CH₃⁸⁺ as a tall trigonal pyramid: a lower bound from the local energy, built term by term

An electron moves around these fixed nuclei, with positions (x, y, z) in bohr:
  1: charge 6 at (0, 0, 0.008)
  2: charge 1 at (0.277, 0, −0.592)
  3: charge 1 at (−0.139, 0.24, −0.592)
  4: charge 1 at (−0.139, −0.24, −0.592)
E is the ground-state energy. In atomic units, without the constant repulsion between the nuclei, H = −∇²/2 + V, where V is the sum over the nuclei of −(charge)/(distance from the nucleus). Write Δ for ∇².
A variational calculation with many Gaussians gives E ≈ −22.607 (computed). The task is to prove a lower bound without a basis set.

Terms that are alike share a coefficient, and are written as sums:
  Σ is over all the nuclei
  Σ_A is over nucleus 1
  Σ_B is over nuclei 2, 3 and 4
  Σ_K is over the pairs (2, 3), (2, 4) and (3, 4), 0.48 apart
  Σ_L is over the pairs (1, 2), (1, 3) and (1, 4), 0.66 apart
  Σ_U is over the triples (1, 2, 3), (1, 2, 4) and (1, 3, 4)
Inside a sum, a, b and d are the electron's distances from the first, second and third nucleus. So |∇a| = 1 and Δa = 2/a, and c = ∇a·∇b is the cosine of the angle between the directions to the two nuclei. Also r² = x² + y² + z².

The local energy of φ = exp(−S) is
  W = Hφ/φ = V + ΔS/2 − |∇S|²/2.
For any state ψ, integration by parts gives ⟨ψ|H − W|ψ⟩ = ∫|∇ψ − ψ∇φ/φ|²/2 ≥ 0, so E ≥ inf W (Barta's inequality). Here S must be finite inside the region. It may have cusps, but no kink across a surface, which would add a delta function to W. W is concave in the coefficients of S, so optimizing them is a convex problem with one constraint for each configuration, and only a few constraints are active. Adding a multiple of f to S changes W at the rate Δf/2 − ∇S·∇f. It can raise the best bound by at most its coefficient times the sum of these rates, weighted by the active constraints' Lagrange multipliers. Limits are for ε → 0⁺. Where W diverges, the constraint is that its leading coefficient is not negative, and the rates are those of that coefficient. The rates use the printed coefficients. Multipliers and optimized values are only computed. The multipliers add up to 1, apart from those where W diverges, and negligible ones are left out. “Proved” means that W ≥ the bound was verified for all configurations by interval arithmetic on boxes, with 1/r as a coordinate far away, and with each pole bounded through its coefficient. Proved bounds are rounded down, and the gaps and their percentages come from the bounds and E as printed.

Start with S = α Σ_A(a) + β Σ_B(a), a product of orbitals on all the nuclei. W's poles at the nuclei must not be negative, so α ≥ 6 and β ≥ 1. But far away all the ∇a are parallel, so |∇S|² tends to at least 81, and the best bound is only −81/2. S needs each cusp only near its own nucleus.

Each new term comes from a scan of simple ones, with additive constants sized from the variational calculation. Every candidate in turn is added, with all the coefficients roughly optimized, and one is picked by how close its bound comes to the computed E, with a penalty for a long formula. The other candidates shown are sampled afterwards, favouring those that gain, but leaving out any that beat it or nearly tie. Pairs of the candidates shown are tried too, though some may be skipped. A pair is kept only if it looks clearly better than those tried that include the term picked and have no tiny coefficient. The search also tries dropping a term that it added earlier, or changing any additive constant in it. These tries are reported only when they are adopted.

Round 1. About 150 candidates are tried for a term γf, including these:
  f = Σ_U(ln(a + b + d)).
  f = Σ_A(ln(0.05 + a²)), Δf = Σ_A(6/(0.05 + a²) − 4a²/(0.05 + a²)²).
  f = Σ_A(ln(0.2 + a²)), Δf = Σ_A(6/(0.2 + a²) − 4a²/(0.2 + a²)²).
  f = ln(5 Σ_A(exp(−5a)) + Σ_B(exp(−5a))).
With all the coefficients optimized again:
  f | best γ | bound
  Σ_U(ln(a + b + d)) | 0.39 | −36.5
  Σ_A(ln(0.05 + a²)) | no gain (meaning under about 1% of what is left to gain)
  Σ_A(ln(0.2 + a²)) | no gain
  ln(5 Σ_A(exp(−5a)) + Σ_B(exp(−5a))) | −0.41 | −23.1
Keep ln(5 Σ_A(exp(−5a)) + Σ_B(exp(−5a))), so that S = α Σ_A(a) + β Σ_B(a) + γ ln(5 Σ_A(exp(−5a)) + Σ_B(exp(−5a))).
With γ = −0.42, β = 0.08 and α = 3.99, E ≥ −23.1 is proved, which leaves a gap of 0.49 to the computed E.
At the optimum, the active constraints are:
  (1) (0.12, 0.2, −0.2), 0.31 from nucleus 1: multiplier 0.61
  (2) (0, 0, 0.1), 0.092 from nucleus 1: multiplier 0.36
  (3) (0, 0, −0.83), 0.37 from nuclei 2, 3 and 4: multiplier 0.03

Round 2. About 150 candidates are tried for a term δf, including these:
  f = Σ_L((a − b)²), Δf = Σ_L(12 − 4a/b − 4b/a − 4c).
  f = Σ_L(a/(0.5 + b)), Δf = Σ_L(2/(a(0.5 + b)) − 2a/(b(0.5 + b)²) − 2c/(0.5 + b)² + 2a/(0.5 + b)³).
  f = ln(0.1 Σ_A(exp(−6a)) + Σ_B(exp(−6a))).
  f = z/√(0.02 + r²), Δf = 3r²z/((0.02 + r²)²√(0.02 + r²)) − 5z/((0.02 + r²)√(0.02 + r²)).
With all the coefficients optimized again:
  f | rates at (1), (2), (3) | weighted sum | best δ | bound
  Σ_L((a − b)²) | 13, −35, −7.8 | −4.9 | −0.050 | −22.90
  Σ_L(a/(0.5 + b)) | −7.9, 10, −11 | −1.5 | −0.088 | −22.99
  ln(0.1 Σ_A(exp(−6a)) + Σ_B(exp(−6a))) | −8.8, −6.1, 16 | −7.1 | −0.025 | −22.96
  z/√(0.02 + r²) | 7.5, −63, 1.6 | −18 | −0.015 | −22.93
Keep Σ_L((a − b)²), so that S = α Σ_A(a) + β Σ_B(a) + γ ln(5 Σ_A(exp(−5a)) + Σ_B(exp(−5a))) + δ Σ_L((a − b)²).
With δ = −0.05, γ = −0.3, β = 0.13 and α = 4.368, E ≥ −22.91 is proved, which leaves a gap of 0.30.
At the optimum, the active constraints are:
  (1) (0.1, 0.17, −0.09), 0.22 from nucleus 1: multiplier 0.51
  (2) (0.047, 0.081, 0.068), 0.11 from nucleus 1: multiplier 0.4
  (3) (0, 0, −0.82), 0.36 from nuclei 2, 3 and 4: multiplier 0.09

Round 3. About 150 candidates are tried for a term ηf, including these:
  f = Σ_L(ab/(0.05 + a + b)), Δf = Σ_L(2a/(b(0.05 + a + b)) + 2b/(a(0.05 + a + b)) + 2c/(0.05 + a + b) − 2a(2 + c)/(0.05 + a + b)² − 2b(2 + c)/(0.05 + a + b)² + 4ab(1 + c)/(0.05 + a + b)³).
  f = ln(Σ(1/(1 + a))), for which, with m for the sum, ∇m = Σ((−1/(1 + a)²)∇a), Δm = Σ(2/(1 + a)³ − 2/(a(1 + a)²)) and Δf = Δm/m − |∇m|²/m².
  f = Σ_L((a − b)³), Δf = Σ_L(−6a²/b + 30a + 6b²/a − 30b − 12ac + 12bc).
  f = Σ_A(ln(0.2 + a²)).
The rates are left out, because not all their weighted sums are reliable.
With all the coefficients optimized again:
  f | best η | bound
  Σ_L(ab/(0.05 + a + b)) | −0.057 | −22.865
  ln(Σ(1/(1 + a))) | 0.71 | −22.777
  Σ_L((a − b)³) | −0.031 | −22.867
  Σ_A(ln(0.2 + a²)) | 0.035 | −22.851
Keep ln(Σ(1/(1 + a))), so that S = α Σ_A(a) + β Σ_B(a) + γ ln(5 Σ_A(exp(−5a)) + Σ_B(exp(−5a))) + δ Σ_L((a − b)²) + η ln(Σ(1/(1 + a))).
With η = 0.7, δ = −0.083, γ = −0.26, β = 0.264 and α = 4.655, E ≥ −22.779 is proved, which leaves a gap of 0.17.
At the optimum, the active constraints are:
  (1) (0.195, 0.002, −0.039), 0.20 from nucleus 1: multiplier 0.78
  (2) (0, 0, 0.06), 0.052 from nucleus 1: multiplier 0.1
  (3) (0, 0, −0.83), 0.37 from nuclei 2, 3 and 4: multiplier 0.09
  (4) (−0.1/ε, 0, 1/ε), far away: multiplier 0.03

Round 4. About 140 candidates are tried for a term ζf, including these:
  f = Σ_K(1/(a² + b²)), Δf = Σ_K(−12/(a² + b²)² + 8a²/(a² + b²)³ + 8b²/(a² + b²)³ + 16abc/(a² + b²)³).
  f = ln(30 Σ_A(exp(−6a)) + Σ_B(exp(−6a))).
  f = Σ_L((a − b)⁴), Δf = Σ_L(8(a − b)³/a − 8(a − b)³/b + 24(1 − c)(a − b)²).
  f = Σ_L((a − b)³).
  f = ln(Σ(exp(−12a))), for which, with m for the sum, ∇m = Σ((−12 exp(−12a))∇a), Δm = Σ((144 − 24/a) exp(−12a)) and Δf = Δm/m − |∇m|²/m².
  f = ln(30 Σ_A(exp(−5a)) + Σ_B(exp(−5a))).
The rates are left out, because not all their weighted sums are reliable.
With all the coefficients optimized again:
  f | best ζ | bound
  Σ_K(1/(a² + b²)) | 0.0014 | −22.749
  ln(30 Σ_A(exp(−6a)) + Σ_B(exp(−6a))) | −0.20 | −22.719
  Σ_L((a − b)⁴) | no gain
  Σ_L((a − b)³) | −0.011 | −22.768
  ln(Σ(exp(−12a))) | 0.0078 | −22.768
  ln(30 Σ_A(exp(−5a)) + Σ_B(exp(−5a))) | −0.31 | −22.710
Keep ln(30 Σ_A(exp(−5a)) + Σ_B(exp(−5a))), so that S = α Σ_A(a) + β Σ_B(a) + γ ln(5 Σ_A(exp(−5a)) + Σ_B(exp(−5a))) + δ Σ_L((a − b)²) + η ln(Σ(1/(1 + a))) + ζ ln(30 Σ_A(exp(−5a)) + Σ_B(exp(−5a))).
With ζ = −0.3, η = 0.7, δ = −0.09, γ = −0.09, β = 0.274 and α = 3.968, E ≥ −22.714 is proved, which leaves a gap of 0.11.
At the optimum, the active constraints are:
  (1) (0.066, 0.112, 0.034), 0.13 from nucleus 1: multiplier 0.69
  (2) (0.25, 0, −0.23), 0.35 from nucleus 1: multiplier 0.26
  (3) (−0.1/ε, 0, 1/ε), far away: multiplier 0.03
  (4) (0, 0, −0.68), 0.29 from nuclei 2, 3 and 4: multiplier 0.02

Round 5. About 140 candidates are tried for a term κf, including these:
  f = ln(Σ(a)), for which, with m for the sum, ∇m = Σ((1)∇a), Δm = Σ(2/a) and Δf = Δm/m − |∇m|²/m².
  f = Σ_L(a/(a + b)), Δf = Σ_L(2/(a(a + b)) − 2(2 + c)/(a + b)² − 2a/(b(a + b)²) + 4a(1 + c)/(a + b)³).
  f = Σ_L((a − b)³).
  f = z/(0.05 + r²), Δf = 8r²z/(0.05 + r²)³ − 10z/(0.05 + r²)².
  f = ln(0.7 Σ_A(exp(−6a)) + Σ_B(exp(−6a))).
  f = Σ_K(ab/(0.5 + a + b)), Δf = Σ_K(2a/(b(0.5 + a + b)) + 2b/(a(0.5 + a + b)) + 2c/(0.5 + a + b) − 2a(2 + c)/(0.5 + a + b)² − 2b(2 + c)/(0.5 + a + b)² + 4ab(1 + c)/(0.5 + a + b)³).
  f = Σ_L(ln(a + b)), Δf = Σ_L(2/(a(a + b)) + 2/(b(a + b)) − 2(1 + c)/(a + b)²).
With all the coefficients optimized again:
  f | rates at (1), (2), (3), (4) | weighted sum | best κ | bound
  ln(Σ(a)) | −1.6, 2.2, 0, 0.55 | −0.52 | −0.019 | −22.703
  Σ_L(a/(a + b)) | 0.91, −11, 0, −5.7 | −2.3 | −0.011 | −22.690
  Σ_L((a − b)³) | 0.79, −4.1, 0, −2.9 | −0.58 | −0.022 | −22.697
  z/(0.05 + r²) | −38, 8.0, 0, −4.4 | −24 | −0.0027 | −22.677
  ln(0.7 Σ_A(exp(−6a)) + Σ_B(exp(−6a))) | −4.3, 0.45, 40, 5.5 | −1.5 | −0.0046 | −22.706
  Σ_K(ab/(0.5 + a + b)) | −1.17, 4.45, −10.1, 0.532 | 0.057 | no gain
  Σ_L(ln(a + b)) | −3.4, −0.97, 0, −9.5 | −2.8 | −0.022 | −22.652
Keep Σ_L(ln(a + b)), so that S = α Σ_A(a) + β Σ_B(a) + γ ln(5 Σ_A(exp(−5a)) + Σ_B(exp(−5a))) + δ Σ_L((a − b)²) + η ln(Σ(1/(1 + a))) + ζ ln(30 Σ_A(exp(−5a)) + Σ_B(exp(−5a))) + κ Σ_L(ln(a + b)).
With κ = −0.022, ζ = −0.34, η = 0.45, δ = −0.083, γ = −0.075, β = 0.2614 and α = 3.8719, E ≥ −22.654 is proved, which leaves a gap of 0.047.

In all, S = 3.8719 Σ_A(a) + 0.2614 Σ_B(a) − 0.075 ln(5 Σ_A(exp(−5a)) + Σ_B(exp(−5a))) − 0.083 Σ_L((a − b)²) + 0.45 ln(Σ(1/(1 + a))) − 0.34 ln(30 Σ_A(exp(−5a)) + Σ_B(exp(−5a))) − 0.022 Σ_L(ln(a + b))
gives E ≥ −22.654. The gap is 0.21% of the binding energy, −E.